Raising a lower bound with T1 and T2 operators, a few at a time: one C–Se σ bond and two lone pairs of selenoformaldehyde with its C–Se bond stretched to 2.05 Å, with one electron removed

Selenoformaldehyde (CH₂Se, SMILES C=[Se]), with its C–Se bond stretched from 1.74 to 2.05 Å. We keep 6 electrons in 4 localized RHF/def2-SVP orbitals, and freeze the other 36. Filled in the mean field: 1 = s(Se), 2 = σ(C–Se), 3 = p(Se). Empty: 4 = σ*(C–Se).

Let a_p and b_p remove an up and a down electron from orbital p, and E_pq = a_p†a_q + b_p†b_q. Then H = Σ h_pq E_pq + ½ Σ (pq|rs) (E_pq E_rs − δ_qr E_ps) is defined by these rounded integrals, with h_pq = h_qp and (pq|rs) = (qp|rs) = (rs|pq). Any others are set to zero. That can drop small repulsion integrals, apart from their mean field, which we add to h. With that and the rounding, this H is only a model of the active space. Energies are in millihartree.
h11 = −2624, h22 = −2461, h33 = −2149, h44 = −1947, h12 = −200, h14 = 112, h24 = 154
(11|11) = 499, (11|22) = 318, (11|33) = 425, (11|44) = 367, (22|22) = 568, (22|33) = 326, (22|44) = 470, (33|33) = 422, (33|44) = 344, (44|44) = 442
(12|12) = 20, (13|13) = 90, (14|14) = 56, (23|23) = 15, (24|24) = 122, (34|34) = 19
(11|12) = −6, (11|14) = 25, (11|24) = −80, (22|12) = 34, (22|14) = −68, (22|24) = 81, (33|12) = 14, (33|14) = −13, (33|24) = −60, (44|12) = 17, (44|14) = −35, (44|24) = 36
(12|14) = −31, (12|24) = −10, (13|23) = 13, (13|34) = −14, (14|24) = −12, (23|34) = −15

Here we take one electron away, and keep the same orbitals and geometry.

E₀ is the lowest energy of this finite-basis H for 5 electrons with total spin 1/2. ⟨H⟩ is linear in the moments γ_pq = ⟨E_pq⟩ and Γ(pq|rs) = ⟨E_pq E_rs⟩ − δ_qr γ_ps, the spin-free one- and two-electron reduced density matrices (RDMs). As H is real, we can take the state to be real, with γ_pq = γ_qp and Γ(pq|rs) = Γ(rs|pq) = Γ(qp|sr). Minimizing ⟨H⟩ over all values of the moments that meet a chosen set of necessary conditions is a semidefinite program, and gives a lower bound (the variational 2-RDM method, or bootstrap).

Our operators are the excitations E_pq, the triplet excitations M_pq = √6 b_p†a_q, the singlet pairs S_pq = b_q a_p + b_p a_q, the triplet pairs T_pq = √6 a_q a_p, the hole pairs S† and T†, and c_p = √2 a_p and c†. The square roots only clear fractions. Averaging a state over all directions of its spin leaves γ and Γ unchanged, so we always do so, for trial states too. Then γ and Γ determine the averages of our operators' products, through ⟨a_p†a_q⟩ = γ_pq/2, ⟨a_p†b_r†b_s a_q⟩ = [2Γ(pq|rs) + Γ(ps|rq)]/6 and ⟨a_p†a_r†a_s a_q⟩ = [Γ(pq|rs) − Γ(ps|rq)]/6, and the same with a and b exchanged.

The N-representability conditions that we impose are:
- Sum rules, two for the number of electrons and one for the total spin: Σ γ_pp = 5, Σ_r Γ(pq|rr) = 4γ_pq and Σ Γ(pq|qp) = −4.
- The square O†O has ⟨O†O⟩ ≥ 0 for every real combination O of the operators in a chosen basis, so that their moment matrix ⟨A†B⟩ is positive semidefinite. It has a block for each type of operator, and the constant 1 counts as type E. Complete blocks give the P (S, T), Q (S†, T†) and G (E, M) conditions.

For a cubic operator O, the three-body terms cancel in the anticommutator {O†, O} = O†O + OO†, which we take as its square. So ⟨{O†, O}⟩ ≥ 0 is one more condition on the same moments (Erdahl). Cubic operators in the basis get blocks of their own, with entries ⟨{A†, B}⟩. The blocks Ec and Ma hold the products E_pq c_r (spin 1/2) and M_pq a_r (spin 3/2), and if complete they give the T2 condition. Sc and Ta hold S_pq c_r (spin 1/2) and T_pq a_r (spin 3/2), and give T1. Not all are independent, as S_pq c_r + S_qr c_p + S_rp c_q = 0.

This H is small enough to diagonalize, so we do that first. To make a trial state, we take the main kets of the exact lowest state, and optimize and round their amplitudes. This trial state, which we don't normalize, gives an upper bound. In its kets, pq creates the singlet pair a_p†b_q† + a_q†b_p†, pp creates a_p†b_p†, and a lone p creates a_p†.
ψ = 1000|11 22 3⟩ − 120|11 44 3⟩ − 99|11 24 3⟩ − 36|11 34 2⟩ − 35|22 44 3⟩ − 33|12 44 3⟩ + 8|13 22 4⟩
Its energy is U ≈ −8650.161, and its correlation energy, counted from the determinant of its most occupied natural orbitals, is 20. The orbitals hold 2.00, 1.96, 1.00 and 0.05 electrons, each rounded separately. By the gap we mean U minus the lower bound, and by a gain or loss a rise or fall of the lower bound. We also use E₀ to judge our progress and decide when to stop.

We start with every linear and quadratic operator in the basis. The bound is then −8650.805.

At each step we look for single operators or small groups that would rule out the current minimizer, and shortlist them, mainly by cheap estimates that use ψ. We try each candidate by solving again, and keep the one that raises the bound most per operator. Those that we show or work through are picked afterwards: the winner, and a sample that favours large gains and violations. Choices are made before rounding, and ties or very near ties are broken arbitrarily. Gains, losses and computed bounds follow from the rounded gaps, so a very small gain or loss shows as zero. Moments, matrix entries, weights and other diagnostics are each rounded from unrounded values, so they can disagree in the last digits, or show as zero when small. Numbers are computed in floating point unless they are called proved. Proved bounds are rounded outwards, and the windows between them come from the printed numbers, as do percentages. By the minimizer we mean the optimal moments, taken near their analytic centre if they aren't unique.

The dual solution is a certificate: it writes ⟨H⟩ as the bound plus nonnegative terms, such as weighted squares. A term's slack is its value in ψ, so the slacks add up to the gap and show where the bound, or ψ, falls short. In a tight certificate, an operator's square can therefore have a large weight only if the operator nearly annihilates ψ. A certificate's split into squares isn't unique, so squares that we quote in different places can come from different splits. If a square averages to −v at the minimizer, forcing it up to zero should raise the bound by about kv²/2, where k is its stiffness. A new operator often gains more than that, since it allows other squares too. One extra solve gives the stiffness of every square: 1/k = gᵀ(∇²Φ)⁻¹g, where g is the gradient of that average with respect to the independent moments, and Φ = −μ Σ log det is the interior-point solver's barrier, summed over the blocks and scalar inequalities, at the central path's point with μ = gap/200.

Step 1. The gap is 0.644. We try 22 candidates, and show 7.
Terms with most slack, taking at most one from each block: the square of M24 − 0.37 M44 + 0.3 M14 − 0.18 M11 + … with weight 125 has 0.21; the square of T13† + 0.35 T23† + … with weight 52 has 0.11; the square of S13† + 0.28 S23† − 0.07 S34† with weight 123 has 0.09.
add | lowest eigenvector of the enlarged matrix | eigenvalue −v | eigenvector's square in ψ | k | kv²/2 | gain
E34c2 | E34c2 | −0.018 | 0.0060 | 130 | 0.021 | 0.016
M22a3, M43a4 | 0.9 M22a3 − 0.4 M43a4 | −0.0063 | 0.0065 | 370 | 0.007 | 0.008
M32a3, M33a4, M42a4 | M42a4 + 0.05 M33a4 − 0.014 M32a3 | −0.0068 | 0.0039 | 5700 | 0.13 | 0.112
M33a4, M42a4 | M42a4 + 0.05 M33a4 | −0.0062 | 0.0038 | 5800 | 0.11 | 0.089
S11c2, S22c1, S44c2 | S44c2 + 0.04 S11c2 + 0.03 S22c1 | −0.0021 | 0.00036 | 6100 | 0.013 | 0.013
S11c2, S33c2, S44c2 | 0.7 S44c2 + 0.7 S33c2 + 0.03 S11c2 | −0.0024 | 0.0044 | 2100 | 0.006 | 0.007
S34c2 | S34c2 | −0.017 | 0.0060 | 130 | 0.019 | 0.015
We keep M33a4 and M42a4.

Step 2. The gap is 0.555. We try 22 candidates, and show 8.
(a) The minimizer has Γ(34|43) = −0.047 (−0.031 in ψ; coefficient 19 in ⟨H⟩). For A = E34c2,
⟨{A†, A}⟩ = 2γ33 − Γ(22|33) + Γ(22|44) + 2Γ(34|43) = −0.023
So O = A has ⟨{O†, O}⟩ = −0.023, against 0.0060 in ψ.
Adding E34c2 would give the enlarged matrix the lowest eigenvalue −0.023, whose eigenvector's square has stiffness 170, which suggests a gain of 0.045. It gains 0.031.
(b) The minimizer has Γ(23|34) = 0.140 (0.127 in ψ; coefficient −30 in ⟨H⟩) and Γ(24|42) = 0.0074 (0.0062 in ψ; coefficient 122 in ⟨H⟩). For A = M42a4, B = M33a4 and C = M32a3,
⟨{A†, A}⟩ = 3γ44 − Γ(22|44) − 2Γ(24|42) − 3Γ(44|44) = 0.00648
⟨{A†, B}⟩ = −2Γ(23|34) − Γ(24|33) = −0.1403, ⟨{B†, B}⟩ = 3γ33 − 3Γ(33|33) − Γ(33|44) − 2Γ(34|43) = 3.04
⟨{A†, C}⟩ = −Γ(33|44) − 2Γ(34|43) = 0.041, ⟨{B†, C}⟩ = 2Γ(23|34) + Γ(24|33) = 0.14, ⟨{C†, C}⟩ = 3γ33 − Γ(22|33) − 2Γ(23|32) − 3Γ(33|33) = 2.95
So O = A + 0.05B − 0.02C has ⟨{O†, O}⟩ = −0.00069, against 0.0042 in ψ.
Adding M32a3 would give eigenvalue −0.00078 and stiffness 120000, so we expect 0.037. It gains 0.023.
(c) The minimizer has Γ(34|43) = −0.047 (−0.031 in ψ; coefficient 19 in ⟨H⟩). For A = E43c4, B = E44c3 and C = E24c3,
⟨{A†, A}⟩ = 2γ44 + Γ(33|44) + 2Γ(34|43) − Γ(44|44) = 0.023
⟨{A†, B}⟩ = −γ44 − Γ(44|44) = −0.084, ⟨{B†, B}⟩ = 2γ44 + 2Γ(44|44) = 0.17
⟨{A†, C}⟩ = −γ24 − Γ(23|34) − Γ(24|44) = −0.02, ⟨{B†, C}⟩ = 2γ24 − Γ(24|33) + 2Γ(24|44) = −0.10, ⟨{C†, C}⟩ = 2γ22 − Γ(22|33) + 2Γ(24|42) + Γ(33|44) = 2.02
So O = A + 0.5B + 0.03C has ⟨{O†, O}⟩ = −0.021, against 0.0072 in ψ.
Adding E24c3, E43c4 and E44c3 would give eigenvalue −0.017 and stiffness 260, so we expect 0.038. They gain 0.028, though none of them helps alone.
Gains from other candidates: E43c4 and E44c3 → 0.022; M11a2 → 0.013; M22a3, M23a4 and M42a3 → 0.019; S23c4 and S24c3 → 0.032; S34c2 → 0.029.
We keep E34c2, which takes two electrons from σ(C–Se) and σ*(C–Se) and puts one into p(Se).

Step 3. The gap is 0.524. We try 23 candidates, and show 9.
(a) The minimizer has Γ(23|34) = 0.140 (0.127 in ψ; coefficient −30 in ⟨H⟩) and Γ(13|32) = −0.0004 (−0.0029 in ψ; coefficient 26 in ⟨H⟩). For A = E32c4, B = E31c4, C = E34c4 and D = E32c2,
⟨{A†, A}⟩ = 2γ33 + Γ(22|44) + 2Γ(23|32) − Γ(33|44) = 0.0403
⟨{A†, B}⟩ = Γ(12|44) + 2Γ(13|32) = 0.0173, ⟨{B†, B}⟩ = 2γ33 + Γ(11|44) + 2Γ(13|31) − Γ(33|44) = 0.044
⟨{A†, C}⟩ = Γ(23|34) + Γ(24|44) = 0.158, ⟨{B†, C}⟩ = Γ(13|34) + Γ(14|44) = 0.021, ⟨{C†, C}⟩ = γ33 − Γ(33|44) + Γ(44|44) = 0.98
⟨{A†, D}⟩ = Γ(22|24) − Γ(23|34) − Γ(24|33) = −0.159, ⟨{B†, D}⟩ = Γ(12|42) = 0.000, ⟨{C†, D}⟩ = Γ(24|24) = −0.23, ⟨{D†, D}⟩ = γ33 + Γ(22|22) − Γ(22|33) = 0.98
So O = A − 0.3B − 0.12C + 0.1D has ⟨{O†, O}⟩ = −0.0049, against 0.0024 in ψ.
Adding E31c4, E32c2, E32c4 and E34c4 would give eigenvalue −0.0090 and stiffness 3000, so we expect 0.12. They gain 0.183.
(b) The minimizer has Γ(34|43) = −0.035 (−0.031 in ψ; coefficient 19 in ⟨H⟩). For A = E34c2, B = E34c1 and C = E32c4,
⟨{A†, A}⟩ = 2γ33 − Γ(22|33) + Γ(22|44) + 2Γ(34|43) = 0
⟨{A†, B}⟩ = −Γ(12|33) + Γ(12|44) = 0.008, ⟨{B†, B}⟩ = 2γ33 − Γ(11|33) + Γ(11|44) + 2Γ(34|43) = 0.026
⟨{A†, C}⟩ = −γ33 − Γ(23|32) + Γ(24|42) − Γ(34|43) = 0.008, ⟨{B†, C}⟩ = −Γ(13|32) + Γ(14|42) = −0.008, ⟨{C†, C}⟩ = 2γ33 + Γ(22|44) + 2Γ(23|32) − Γ(33|44) = 0.04
So O = A − 0.3B − 0.2C has ⟨{O†, O}⟩ = −0.0050, against 0.0019 in ψ.
Adding E32c4 and E34c1 would give eigenvalue −0.0046 and stiffness 2900, so we expect 0.031. They gain 0.014, and separately they gain 0.004 and 0.007.
Gains from other candidates: E31c2 → 0.002; E31c4, E32c2 and E32c4 → 0.089; E32c2 → 0.001; E34c1 → 0.007; M11a2 → 0.015; M32a3 → 0.008; S11c2, S22c1, S44c1 and S44c2 → 0.081.
We keep E31c4, E32c2, E32c4 and E34c4.

Step 4. The gap is 0.341. We try 22 candidates, and show 8.
Terms with most slack: the square of E34c2 − 0.83 E32c4 + 0.41 E31c4 − 0.08 E32c2 + … with weight 18 has 0.12; the square of S13† + 0.3 S23† − 0.06 S34† with weight 130 has 0.08; the square of E24 + 0.89 E22 + 0.83 E12 − 2.22 + … with weight 101 has 0.06.
(a) The minimizer has Γ(34|43) = −0.0330 (−0.0312 in ψ; coefficient 19 in ⟨H⟩). For A = E34c2, B = E34c1 and C = E32c4,
⟨{A†, A}⟩ = 2γ33 − Γ(22|33) + Γ(22|44) + 2Γ(34|43) = 0.0036
⟨{A†, B}⟩ = −Γ(12|33) + Γ(12|44) = 0.0092, ⟨{B†, B}⟩ = 2γ33 − Γ(11|33) + Γ(11|44) + 2Γ(34|43) = 0.0286
⟨{A†, C}⟩ = −γ33 − Γ(23|32) + Γ(24|42) − Γ(34|43) = 0.0061, ⟨{B†, C}⟩ = −Γ(13|32) + Γ(14|42) = −0.0069, ⟨{C†, C}⟩ = 2γ33 + Γ(22|44) + 2Γ(23|32) − Γ(33|44) = 0.041
So O = A − 0.4B − 0.2C has ⟨{O†, O}⟩ = −0.0011, against 0.0019 in ψ.
Adding E34c1 would give eigenvalue −0.0017 and stiffness 42000, so we expect 0.061. It gains 0.043.
(b) The minimizer has Γ(34|43) = −0.0330 (−0.0312 in ψ; coefficient 19 in ⟨H⟩). For A = S34c2, B = S34c1 and C = S23c4,
⟨{A†, A}⟩ = 4 − 2γ22 − 2γ33 − 2γ44 + Γ(22|33) + Γ(22|44) + 2Γ(33|44) + 2Γ(34|43) = 0.0037
⟨{A†, B}⟩ = −2γ12 + Γ(12|33) + Γ(12|44) = 0.0100, ⟨{B†, B}⟩ = 4 − 2γ11 − 2γ33 − 2γ44 + Γ(11|33) + Γ(11|44) + 2Γ(33|44) + 2Γ(34|43) = 0.029
⟨{A†, C}⟩ = −2 + γ22 + γ33 + γ44 − Γ(22|33) − Γ(23|32) + Γ(24|42) − Γ(33|44) − Γ(34|43) = 0.0060, ⟨{B†, C}⟩ = γ12 − Γ(12|33) − Γ(13|32) + Γ(14|42) = −0.007, ⟨{C†, C}⟩ = 4 − 2γ22 − 2γ33 − 2γ44 + 2Γ(22|33) + Γ(22|44) + 2Γ(23|32) + Γ(33|44) = 0.041
So O = A − 0.4B − 0.2C has ⟨{O†, O}⟩ = −0.0015, against 0.0019 in ψ.
Adding S23c4, S34c1 and S34c2 would give eigenvalue −0.0014 and stiffness 13000, so we expect 0.013. They gain 0.012, though none of them helps alone.
Gains from other candidates: E31c1 → 0.005; E31c2 → 0.002; M21a4, M31a3 and M41a2 → 0.014; S11c2, S11c4 and S22c4 → 0.002; S11c2, S22c1 and S44c2 → 0.001; S24c3, S34c1 and S34c2 → 0.012.
We keep E34c1, which takes two electrons from s(Se) and σ*(C–Se) and puts one into p(Se). Since E34c1 takes an electron from the nearly empty σ*(C–Se), and its adjoint puts an electron into the nearly full s(Se), both nearly annihilate ψ, and its square averages to only 0.032 there. The new certificate has E34c1 in the square of E34c2 − 0.91 E32c4 + 0.34 E31c4 − 0.29 E34c1 + …, with weight 17, and its cross terms with E34c1 supply 3.4 of the coefficient 19 of Γ(34|43) in ⟨H⟩.

Step 5. The gap is 0.298. We try 18 candidates, and show 6.
Slack in each block or other part of the certificate, leaving out any that rounds to zero: E 0.069, M 0.058, S 0.004, S† 0.093, T† 0.003, Ec 0.071.
Gains from some candidates: E31c1 → 0.006; E32c1 → 0.001; M21a4, M31a3 and M41a2 → 0.011; M23a4, M42a3 and M43a4 → 0.000; S11c2, S22c1 and S44c1 → 0.001; S33c1 and S33c2 → 0.000.
A larger group can help where its members can't. So when progress is slow, we may also add many of a block's operators at once, and repeatedly drop those that the certificate needs least. Of the groups along the way that are small enough for one step (never over 14) and keep over 15% of the gain that the pruning starts with, we take the one that gains most per operator. Blocks that are hardly violated or lack fewer than four operators are left out. A dash means that the operators added gain too little to be worth pruning, or that pruning left no such group.
block | lowest eigenvalue if complete | missing operators | gain from all | group left by pruning | its gain | per operator
Ec | −0.0022 | 58 | 0.272 | E11c3, E12c3, E13c1, E13c2, E13c4, E14c3, E21c3, E22c3, E23c1, E23c2, E42c3, E43c1, E43c4, E44c3 | 0.105 | 0.0075
Ma | −0.0014 | 22 | 0.077 | M11a3, M12a3, M13a4, M21a3, M22a3, M23a4, M41a3, M42a3, M43a4 | 0.072 | 0.0080
Sc | −0.0028 | 24 | 0.093 | S11c2, S11c4, S22c1, S22c4, S44c1, S44c2 | 0.047 | 0.0078
We keep M11a3, M12a3, M13a4, M21a3, M22a3, M23a4, M41a3, M42a3 and M43a4.

Step 6. The gap is 0.226. We try 21 candidates, and show 7.
Terms with most slack: the square of S13† + 0.32 S23† − 0.06 S34† with weight 125 has 0.08; the square of E34c2 − 0.28 E34c1 − 0.19 E32c4 + 0.1 E31c4 + … with weight 28 has 0.05.
add | eigenvector | −v | in ψ | k | kv²/2 | gain
E23c4, E24c3, E43c2, E43c4, E44c3 | 0.9 E43c4 + 0.4 E44c3 − 0.1 E34c2 + 0.06 E32c4 + … | −0.0012 | 0.00023 | 46000 | 0.033 | 0.033
E31c1 | 0.9 E34c2 − 0.3 E34c1 − 0.2 E32c4 + 0.009 E31c1 + … | −0.000081 | 0.0014 | 780000 | 0.003 | 0.003
E31c2 | E34c2 − 0.3 E34c1 − 0.08 E32c4 − 0.009 E31c2 + … | −0.00011 | 0.0014 | 280000 | 0.002 | 0.003
M21a2, M21a4, M31a3, M41a2, M41a4 | M21a4 − 0.2 M41a4 − 0.1 M41a2 + 0.1 M21a2 + … | −0.00034 | 0.00062 | 57000 | 0.003 | 0.003
S11c2, S11c4, S22c4 | S22c4 − 0.3 S11c4 − 0.022 S11c2 | −0.00089 | 0.0010 | 18000 | 0.007 | 0.006
S11c2, S22c1, S24c1, S44c1, S44c2 | 0.7 S44c2 + 0.6 S44c1 + 0.3 S24c1 + 0.1 S22c1 + … | −0.0020 | 0.00006 | 15000 | 0.030 | 0.042
S11c2, S22c1, S44c1, S44c2 | 0.8 S44c2 + 0.6 S44c1 + 0.1 S22c1 + 0.05 S11c2 | −0.0016 | 0.00019 | 12000 | 0.015 | 0.015
We keep S11c2, S22c1, S24c1, S44c1 and S44c2. The new certificate has S11c2 in the square of S44c1 + 0.81 S44c2 + 0.77 S24c1 + 0.06 S11c2 + …, with weight 18, and its cross terms with S11c2 supply −8.7 of the coefficient −24 of Γ(14|24) in ⟨H⟩.

Step 7. The gap is 0.184. We try 23 candidates, and show 8.
add | eigenvector | −v | in ψ | k | kv²/2 | gain
E31c1 | 0.9 E34c2 − 0.3 E34c1 − 0.2 E32c4 + 0.009 E31c1 + … | −0.000075 | 0.0015 | 1200000 | 0.003 | 0.003
M21a4, M31a3, M41a2 | M21a4 − 0.1 M41a2 + 0.04 M42a4 + 0.03 M31a3 + … | −0.00010 | 0.00050 | 77000 | <0.001 | 0.001
S12c4 | 0.7 S24c1 + 0.5 S44c1 + 0.4 S44c2 + 0.2 S12c4 + … | −0.00026 | 0.00018 | 390000 | 0.013 | 0.011
S11c4 | 0.8 S24c1 + 0.5 S44c1 + 0.3 S44c2 + 0.07 S11c4 + … | −0.00034 | 0.00023 | 160000 | 0.009 | 0.011
S14c2 | 0.6 S24c1 + 0.5 S44c1 + 0.4 S44c2 − 0.3 S14c2 + … | −0.00038 | 0.00031 | 140000 | 0.010 | 0.011
S23c4, S34c1, S34c2 | 0.9 S34c2 − 0.3 S34c1 − 0.2 S23c4 | −0.00065 | 0.0016 | 22000 | 0.005 | 0.006
S33c1 | 0.7 S44c1 + 0.4 S33c1 + 0.4 S24c1 + 0.3 S44c2 + … | −0.00077 | 0.00015 | 20000 | 0.006 | 0.007
S33c2 | 0.8 S44c2 + 0.4 S33c2 + 0.3 S44c1 + 0.3 S24c1 + … | −0.00054 | 0.000079 | 16000 | 0.002 | 0.005
We keep S12c4, which takes three electrons from s(Se), σ(C–Se) and σ*(C–Se). Since S12c4 takes an electron from the nearly empty σ*(C–Se), and its adjoint puts an electron into the nearly full s(Se), both nearly annihilate ψ, and its square averages to only 0.023 there. The new certificate has S12c4 in the square of S24c1 + 0.78 S44c1 + 0.71 S44c2 + 0.3 S12c4 + …, with weight 26, and its cross terms with S12c4 supply −24 of the coefficient −160 of Γ(11|24) in ⟨H⟩.

Step 8. The gap is 0.173. We try 22 candidates, and show 8.
Slack by part: E 0.005, M 0.037, S 0.002, S† 0.069, Ec 0.048, Ma 0.003, Sc 0.009.
add | eigenvector | −v | in ψ | k | kv²/2 | gain
E22c3, E23c2, E43c4, E44c3 | 0.8 E43c4 + 0.4 E44c3 + 0.3 E23c2 − 0.2 E34c2 + … | −0.00046 | 0.0012 | 39000 | 0.004 | 0.004
E23c4, E24c3, E43c2, E43c4, E44c3 | 0.9 E43c4 + 0.4 E44c3 − 0.07 E34c2 + 0.05 E32c4 + … | −0.0016 | 0.00020 | 39000 | 0.050 | 0.053
E31c1 | 0.9 E34c2 − 0.3 E34c1 − 0.2 E32c4 + 0.009 E31c1 + … | −0.000073 | 0.0015 | 1100000 | 0.003 | 0.002
M11a4, M21a4, M22a4, M31a3, M41a2 | 0.9 M21a4 + 0.4 M11a4 − 0.1 M22a4 − 0.09 M41a2 + … | −0.00031 | 0.00035 | 59000 | 0.003 | 0.003
S22c4 | 0.8 S24c1 + 0.4 S44c1 + 0.3 S44c2 + 0.2 S22c4 + … | −0.000045 | 0.000085 | 300000 | <0.001 | 0.001
S24c3, S34c1, S34c2 | 0.9 S34c2 − 0.3 S34c1 + 0.2 S24c3 | −0.00053 | 0.0011 | 39000 | 0.005 | 0.006
S33c1 | 0.7 S44c1 + 0.5 S33c1 + 0.4 S24c1 + 0.3 S44c2 + … | −0.00083 | 0.000059 | 18000 | 0.006 | 0.007
S33c2 | 0.8 S44c2 + 0.4 S33c2 + 0.3 S44c1 + 0.2 S24c1 + … | −0.00073 | 0.000056 | 14000 | 0.004 | 0.006
We keep E23c4, E24c3, E43c2, E43c4 and E44c3. The new certificate has E24c3 in the square of E43c4 + 0.5 E44c3 + 0.04 E24c3 + 0.04 E43c2 + …, with weight 40.

At step 6 we also tried adding many operators at once and pruning them, but got no better small group. With 28 operators added, the bound is −8650.281 and the gap is 0.120. We stop here to keep the program small.

To judge what completing one block would gain, we can add up kv²/2 over the negative eigenvectors that it would have at the last minimizer:
block | lowest eigenvalue | Σ kv²/2 | gain
Ec | −0.0010 | 0.15 | 0.097
Ma | −0.00053 | 0.019 | 0.016
Sc | −0.00076 | 0.010 | 0.006
Ta | 0.0018 | 0 | 0.000
Completing every cubic block would leave a gap of 0.022.

To see which of the first 7 choices still matter, we take each out of the final basis in turn:
operators | gain when added | loss if removed now
M33a4, M42a4 | 0.089 | 0.000
E34c2 | 0.031 | 0.000
E31c4, E32c2, E32c4, E34c4 | 0.183 | 0.001
E34c1 | 0.043 | 0.000
M11a3, M12a3, M13a4, M21a3, M22a3, M23a4, M41a3, M42a3, M43a4 | 0.072 | 0.119
S11c2, S22c1, S24c1, S44c1, S44c2 | 0.042 | 0.073
S12c4 | 0.011 | 0.009

The sum-of-squares certificate for the conditions that we chose, rounded to rational numbers and verified in exact arithmetic, proves E₀ ≥ −8650.281. These are some of its main squares:
weight | operator | slack
184 | S24† + 0.39 S14† + 0.29 S22† − 0.18 S12† + … | <0.0001
127 | M14 + 0.67 M24 + 0.39 M12 − 0.12 M11 + … | 0.021
55 | M43a4 − 0.48 M22a3 + 0.16 M21a3 + 0.16 M12a3 + … | 0.002
40 | E43c4 + 0.5 E44c3 + 0.04 E24c3 + 0.04 E43c2 + … | 0.010
36 | S44c1 + 0.81 S24c1 + 0.71 S44c2 + 0.21 S12c4 + … | 0.008
21 | M11a3 + 0.46 M21a3 + 0.46 M12a3 − 0.21 M22a3 + … | 0.004

With the trial state, we have proved −8650.281 ≤ E₀ ≤ −8650.160, a window of 0.121, or 0.61% of ψ's correlation energy. Our earlier diagonalization gave E₀ ≈ −8650.171, so the lower bound is off by 0.110 and the upper by 0.011.